28 free fermions in a polyomino of 15 squares

· A B · ·
· C D E ·
F G H I J
K L M N O

A to O are unit squares. Spinless fermions fill the lowest 28 levels λₙ of the continuum −∇² in their union, which has hard walls. Bound each level and the total energy. What would spin change?

Bounds are rounded outwards (lower ones down, upper ones up). Gaps and percentages come from the printed bounds.

With area 15, the Li–Yau bound on the sum is 2π×28²/15 ≥ 328.4. Cutting the region into rectangles, and freeing each side that isn't entirely wall, lowers every level. A rectangle's levels are π² times the sum of (half-waves/length)² along x and y:

piece | size | hard on | levels/π²
ABCD | 2×2 | left, top | (1/4)² + (1/4)² = 1/8; (1/4)² + (3/4)² = 5/8; (3/4)² + (1/4)² = 5/8; (3/4)² + (3/4)² = 9/8; (1/4)² + (5/4)² = 13/8; (5/4)² + (1/4)² = 13/8; (3/4)² + (5/4)² = 17/8; (5/4)² + (3/4)² = 17/8; too high: (1/4)² + (7/4)² = 25/8
E | 1×1 | right, top | (1/2)² + (1/2)² = 1/2; (1/2)² + (3/2)² = 5/2; (3/2)² + (1/2)² = 5/2; too high: (3/2)² + (3/2)² = 9/2
FGHIJKLMNO | 5×2 | left, right, bottom | (1/5)² + (1/4)² = 41/400; (2/5)² + (1/4)² = 89/400; (3/5)² + (1/4)² = 169/400; (1/5)² + (3/4)² = 241/400; (4/5)² + (1/4)² = 281/400; (2/5)² + (3/4)² = 289/400; (3/5)² + (3/4)² = 369/400; 1 + (1/4)² = 17/16; (4/5)² + (3/4)² = 481/400; (6/5)² + (1/4)² = 601/400; 1 + (3/4)² = 25/16; (1/5)² + (5/4)² = 641/400; (2/5)² + (5/4)² = 689/400; (3/5)² + (5/4)² = 769/400; (6/5)² + (3/4)² = 801/400; (7/5)² + (1/4)² = 809/400; (4/5)² + (5/4)² = 881/400; too high: (7/5)² + (3/4)² = 1009/400

Hard partitions raise every level:

piece | size | levels/π²
ABCD | 2×2 | (1/2)² + (1/2)² = 1/2; (1/2)² + 1 = 5/4; 1 + (1/2)² = 5/4; 1 + 1 = 2; (1/2)² + (3/2)² = 5/2; (3/2)² + (1/2)² = 5/2; 1 + (3/2)² = 13/4; (3/2)² + 1 = 13/4; too high: (1/2)² + 2² = 17/4
E | 1×1 | 1 + 1 = 2; too high: 1 + 2² = 5
FGHIJKLMNO | 5×2 | (1/5)² + (1/2)² = 29/100; (2/5)² + (1/2)² = 41/100; (3/5)² + (1/2)² = 61/100; (4/5)² + (1/2)² = 89/100; (1/5)² + 1 = 26/25; (2/5)² + 1 = 29/25; 1 + (1/2)² = 5/4; (3/5)² + 1 = 34/25; (4/5)² + 1 = 41/25; (6/5)² + (1/2)² = 169/100; 1 + 1 = 2; (7/5)² + (1/2)² = 221/100; (1/5)² + (3/2)² = 229/100; (2/5)² + (3/2)² = 241/100; (6/5)² + 1 = 61/25; (3/5)² + (3/2)² = 261/100; (8/5)² + (1/2)² = 281/100; (4/5)² + (3/2)² = 289/100; (7/5)² + 1 = 74/25; 1 + (3/2)² = 13/4; too high: (9/5)² + (1/2)² = 349/100

Crouzeix–Raviart levels μₙ on triangles of diameter at most h give 1/λₙ ≤ 1/μₙ + (0.1893h)² (Liu). This proves λ₃₀ ≥ 31.2, which lets the Lehmann–Goerisch method turn 29 piecewise polynomial Ritz functions into lower bounds. Level by level, there are four lower bounds and two upper ones:

n | ≥ cut | ≥ enclosing 5×4 box | ≥ Liu | ≥ Lehmann | ≤ Ritz | ≤ partitioned
1 | 1.01 | 1.01 | 1.62 | 1.62579 | 1.62580 | 2.87
2 | 1.23 | 2.19 | 3.42 | 3.43347 | 3.43349 | 4.05
3 | 2.19 | 2.86 | 3.81 | 3.82926 | 3.82927 | 4.94
4 | 4.16 | 4.04 | 5.63 | 5.64495 | 5.64497 | 6.03
5 | 4.93 | 4.16 | 6.42 | 6.44564 | 6.44566 | 8.79
6 | 5.94 | 5.94 | 7.36 | 7.39782 | 7.39783 | 10.27
7 | 6.16 | 6.02 | 9.00 | 9.04619 | 9.04621 | 11.45
8 | 6.16 | 6.93 | 9.92 | 9.99238 | 9.99241 | 12.34
9 | 6.93 | 7.13 | 11.17 | 11.23688 | 11.23689 | 12.34
10 | 7.13 | 8.78 | 11.53 | 11.60590 | 11.60592 | 12.34
11 | 9.10 | 9.10 | 12.61 | 12.67846 | 12.67848 | 13.43
12 | 10.48 | 10.26 | 12.90 | 12.97548 | 12.97549 | 16.19
13 | 11.10 | 10.48 | 15.19 | 15.29070 | 15.29073 | 16.68
14 | 11.86 | 11.44 | 16.00 | 16.11006 | 16.11009 | 19.74
15 | 14.82 | 11.86 | 16.19 | 16.30966 | 16.30968 | 19.74
16 | 15.42 | 12.33 | 17.04 | 17.18624 | 17.18627 | 19.74
17 | 15.81 | 13.42 | 19.23 | 19.44771 | 19.44781 | 21.82
18 | 16.03 | 14.82 | 19.60 | 19.73920 | 19.73921 | 22.61
19 | 16.03 | 15.42 | 20.61 | 20.78425 | 20.78428 | 23.79
20 | 17.00 | 15.81 | 21.31 | 21.53203 | 21.53210 | 24.09
21 | 18.97 | 16.18 | 22.75 | 23.00556 | 23.00568 | 24.68
22 | 19.76 | 16.67 | 23.35 | 23.60920 | 23.60939 | 24.68
23 | 19.96 | 17.00 | 23.97 | 24.22822 | 24.22841 | 25.76
24 | 20.97 | 18.97 | 25.61 | 25.89915 | 25.89958 | 27.74
25 | 20.97 | 19.73 | 26.33 | 26.62927 | 26.62983 | 28.53
26 | 21.73 | 19.76 | 26.98 | 27.31475 | 27.31523 | 29.22
27 | 24.67 | 19.96 | 27.71 | 28.02915 | 28.03000 | 32.08
28 | 24.67 | 21.73 | 28.11 | 28.43209 | 28.43346 | 32.08

Below, bracketing sums the cut and partitioned columns, and the finer Liu row and the last row sum theirs. The other rows are separate runs. Rows with a polynomial degree use Lehmann–Goerisch and Ritz, on meshes that are plain or graded towards the re-entrant corners. Liu's totals are compared with the last upper bound.

method | size | total ≥ | total ≤ | gap/upper | time
bracketing | 3 and 3 pieces | 355 | 509 | 30% | –
Liu, h = 0.35 | 684 edges | 395.8 | – | 12% | 0.1 s
Liu, h = 0.088 | 11376 edges | 445.3 | – | 0.93% | 3.1 s
degree 2 | 205 functions | no bound, as Ritz value 29 is 31.60 | 467.7 | – | 20 ms
degree 3 | 487 functions | 443.9 | 450.6 | 1.5% | 70 ms
degree 3, graded | 793 functions | 445.9 | 450.2 | 0.96% | 0.1 s
degree 5, graded | 3151 functions | 449.4594 | 449.4642 | 0.0011% | 0.4 s

With spin ½, the 28 particles can share orbitals.

up, down | lower | upper | share of the polarized energy
27, 1 | 422.65 | 422.66 | 94%
26, 2 | 398.05 | 398.06 | 89%
25, 3 | 374.57 | 374.58 | 83%
24, 4 | 353.58 | 353.59 | 79%
23, 5 | 334.13 | 334.14 | 74%
22, 6 | 317.30 | 317.31 | 71%
21, 7 | 302.74 | 302.75 | 67%
20, 8 | 289.72 | 289.73 | 64%
19, 9 | 279.43 | 279.44 | 62%
18, 10 | 270.25 | 270.26 | 60%
17, 11 | 263.19 | 263.20 | 59%
16, 12 | 256.72 | 256.73 | 57%
15, 13 | 254.82 | 254.83 | 57%
14, 14 | 254.62 | 254.63 | 57%